A Delsarte–Yudin test of an eigenspace embedding of the point graph of a generalized hexagon of order (4, 1) as a ground state of −r on S¹⁹

N = 105 classical particles lie on the unit sphere in ℝ²⁰, and r is the chord between two. The energy E sums −r over all 5460 pairs, and E₀ is its minimum. The candidate is the vertices of the point graph of a generalized hexagon of order (4, 1), which is distance-regular with intersection array {8, 4, 4; 1, 1, 2}, projected on the eigenspace 1 of its adjacency matrix and normalized.

Bounds are rounded outwards (lower ones down, upper ones up). Unlike other decimals, differences from a bound (also as percentages) use its printed value.

A vertex has 8, 32, 64 others at graph distances 1, 2, 3. The eigenvalue equation for the inner products t_i at distance i reads 8t₁ = 1, 1 + 3t₁ + 4t₂ = t₁, t₁ + 3t₂ + 4t₃ = t₂, so they are 1/8, −5/16, 1/8. Their squares sum to 21/4 over all vertices, which confirms the dimension 105/(21/4) = 20.

With t = x·y = 1 − r²/2, a pair has f(t) = −(2 − 2t)^(1/2). The zonal polynomials of S¹⁹ are P₁ = t, P₂ = (20t² − 1)/19, P₃ = (22t³ − 3t)/19, P₄ = (176t⁴ − 44t² + 1)/133, … Decimals are calculated from unrounded values, and then rounded.
t | partners n | f | P₂ | P₃ | P₄
−5/16 | 32 | −1.62018517 | 61/1216 | 545/38912 | −947/77824
1/8 | 72 | −1.32287566 | −11/304 | −85/4864 | 13/4864
So E/N = ½ Σ n f = −73.546486. The candidate's structure factors S_k = 1 + Σ n P_k are S₁ = 0, S₂ = 0, S₃ = 231/1216, S₄ = 1953/2432, so it's a 2-design. Any configuration's S_k are sums of squares, and for h = Σ c_k P_k,
2E/N = 105c₀ − h(1) + Σ n (f − h) + Σ_(k≥1) c_k S_k.
A bound needs h ≤ f and c₁, c₂, … ≥ 0.

Interpolating f at its own −5/16, −5/16, 1/8, 1/8 gives Newton coefficients −1.62018517, 0.6172134, 0.142517063, 0.0732113807, and h = −1.40532586 + 0.717699844 P₁ + 0.170166616 P₂ + 0.0632280106 P₃. It proves E₀/N ≥ −73.55250, and misses the candidate by (c₃S₃)/2 ≈ 0.00601.

In an ideal 3-design, the 104 partners would have Σt = −1, Σt² = 17/4, Σt³ = −1. Gauss quadrature puts them at the roots of 336t² + 76t − 13, that is at −0.34, 0.1138, with weights 28.28, 75.72. Let h touch f nearby. The divided differences of f at −1/3, −1/3, 1/9, 1/9 are
order 0: −1.63299316, −1.63299316, −1.33333333, −1.33333333
order 1: 0.612372436, 0.674234614, 0.75
order 2: 0.139189902, 0.170472118
order 3: 0.0703849872
Newton's products expand as
t + 1/3 = 1/3 + P₁
(t + 1/3)² = 29/180 + (2/3) P₁ + (19/20) P₂
(t + 1/3)²(t − 1/9) = 5/324 + (103/594) P₁ + (19/36) P₂ + (19/22) P₃
So h = −1.40535779 + 0.717370508 P₁ + 0.169378039 P₂ + 0.0607870344 P₃. The slack f − h = (t + 1/3)²(t − 1/9)² f⁽⁴⁾(ξ)/24 is nonnegative, like every derivative of f. Hence E₀/N ≥ (105c₀ − h(1))/2 ≈ (105 × (−1.40535779) − (−0.45782221))/2, and
−73.55238 ≤ E₀/N ≤ −73.54648.

These bounds differ by 0.00590, which is 1.2% of the 0.489 saved over random positions. Of the slack, 0.7% comes from t = −5/16, 1.2% from t = 1/8 and 98.1% from S₃. The candidate is not a ground state: numerical descent reaches a verified E/N ≤ −73.54991, which is below the candidate's E/N by 0.00342, or 58% of the gap. So −73.55238 ≤ E₀/N ≤ −73.54991.

Lower degrees give −73.90 (degree 1, contacts at −0.01) and −73.632 (degree 2, contacts at −1, 0.032).